A two-dimensional donor in a quarter disc with a harmonic potential: Temple and Lehmann bounds

In effective atomic units, H = −½∇² − 2/r + 0.005r² acts in the 2D continuum region r < 4, 0 < φ < π/2, with ψ = 0 at r = 4 and ψ = 0 on the flat part of the boundary. Enclose E, the lowest level with the angular factor sin 2φ. Levels are counted within that sector.

Bounds, including intermediate ones, are rounded outwards (lower ones down, upper ones up). Gaps and percentages come from the printed numbers.

If E < ρ ≤ E₂, the second level, then (H − E)(H − ρ) ≥ 0. That gives Temple's E ≥ ⟨H⟩ − variance/(ρ − ⟨H⟩) whenever ⟨H⟩ < ρ. The term 0.005r² is at least 0. Removing the wall at r = 4 lowers every level, to the Coulomb level n = 2 + 3/2 = 7/2, so E₂ ≥ −2²/(2·3.5²) ≥ −0.1633. A share 0.38 of the kinetic energy holds −2/r above its level n = 5/2, −0.32/0.38. The other 0.62 sees the empty cavity, whose second level exceeds 2.214, so E₂ ≥ 0.62·2.214 − 0.32/0.38 ≥ 0.5305. The tangent 2/r ≤ (39/32)/r² + 32/39 turns the empty cavity's Bessel order 2 into 5/4. That function's second positive zero exceeds 7.372, so E₂ ≥ 7.372²/32 − 32/39 ≥ 0.8778. Rounding down, take ρ = 0.8.

The angular factor is an eigenfunction of the angular Laplacian with eigenvalue −4. Put r = 4x and write the radial function as r² f(x). On 0 < x < 1,
  Hf = [−25x f″ − 125f′ − (400 − 64x³)f]/(800x).
The measure is x⁵ dx, and f needs f(1) = 0. The first three basis functions are
  f₁ = 1 − x,  Hf₁ = −(11/32)/x + 1/2 + (2/25)x² − (2/25)x³
  f₂ = x − x²,  Hf₂ = −(5/32)/x − 1/8 + ½x + (2/25)x³ − (2/25)x⁴
  f₃ = x² − x³,  Hf₃ = −3/8 + (5/32)x + ½x² + (2/25)x⁴ − (2/25)x⁵
i, j | ⟨fᵢ, fⱼ⟩ | ⟨fᵢ, Hfⱼ⟩ | ⟨Hfᵢ, Hfⱼ⟩
1, 1 | 1/168 | 337/504000 | ≈0.00259634752
1, 2 | 1/252 | 5021/5544000 | ≈0.00320057057
2, 2 | 1/360 | 1543/1386000 | ≈0.00403506186
1, 3 | 1/360 | 20563/22176000 | ≈0.00358637014
2, 3 | 1/495 | 64721/57657600 | ≈0.00461778952
3, 3 | 1/660 | 8263/7207200 | ≈0.00539486693

Alone, f₁ has ⟨H⟩ = 337/3000 ≈ 0.112 and variance 0.4236. Subtracting 0.4236/0.688 ≈ 0.616 gives E ≥ −0.504.
The 2×2 secular equation ε² − 1.646273ε − 0.09631558 ≈ 0 has roots −0.056561 and 1.7029 (rounded up), so E ≤ −0.056561. Lehmann's vector, which maximizes the Temple bound, is near
  f = 4f₁ − 3f₂ = 4 − 7x + 3x²,
  Hf = −(29/32)/x + 19/8 − (3/2)x + (8/25)x² − (14/25)x³ + (6/25)x⁴,
with ⟨H⟩ = −1411/34650 ≈ −0.0407 and variance 0.04008. Subtracting 0.04008/0.8407 ≈ 0.0477 gives E ≥ −0.0884.
The 3×3 secular equation ε³ − 5.54124ε² + 4.65215ε + 0.369087 ≈ 0 has roots −0.072919, 1.1284 and 4.4859 (rounded up), so E ≤ −0.072919. Lehmann's vector is near
  f = 8f₁ − 12f₂ + 5f₃ = 8 − 20x + 17x² − 5x³,
  Hf = −(7/8)/x + 29/8 − (167/32)x + (157/50)x² − (8/5)x³ + (34/25)x⁴ − (2/5)x⁵,
with ⟨H⟩ = −47557/661700 ≈ −0.071871 and variance 0.004423. Subtracting 0.004423/0.8719 ≈ 0.005073 gives E ≥ −0.07695.

More polynomials close the gap, which is given relative to Δ = E₂ − E ≈ 1.19:
functions | Ritz upper | Temple with Ritz's vector | Lehmann lower | gap/Δ | seconds
1 | 0.12 | −0.51 | −0.51 | 0.53 | 0.002
2 | −0.056 | −0.155 | −0.089 | 0.028 | 0.002
3 | −0.0729 | −0.0820 | −0.0768 | 0.0033 | 0.003
4 | −0.07362 | −0.07392 | −0.07377 | 1.3e-4 | 0.005
6 | −0.073638739 | −0.073638826 | −0.073638782 | 3.6e-8 | 0.007

The lower bound that each floor gives, with three functions (the last is min Hψ/ψ for a polynomial with one node):
floor | ρ | Lehmann
free atom | −0.1633 | no bound
shared kinetic energy | 0.5305 | −0.07893
inverse-square tangent | 0.8778 | −0.07635
local energy | 1.11 | −0.07464
At ρ = 0.8, raising the lower bound from −0.0768 to −0.073638782 closes 81% of the 3-function gap.

Local-energy bounds on the same level with ∂ψ/∂r = −σψ at r = 4:
σ | lower | upper
0 | −0.3473 | −0.3472
0.2 | −0.2984 | −0.2983
2 | −0.1503 | −0.1502
∞ (ψ = 0) | −0.0737 | −0.0736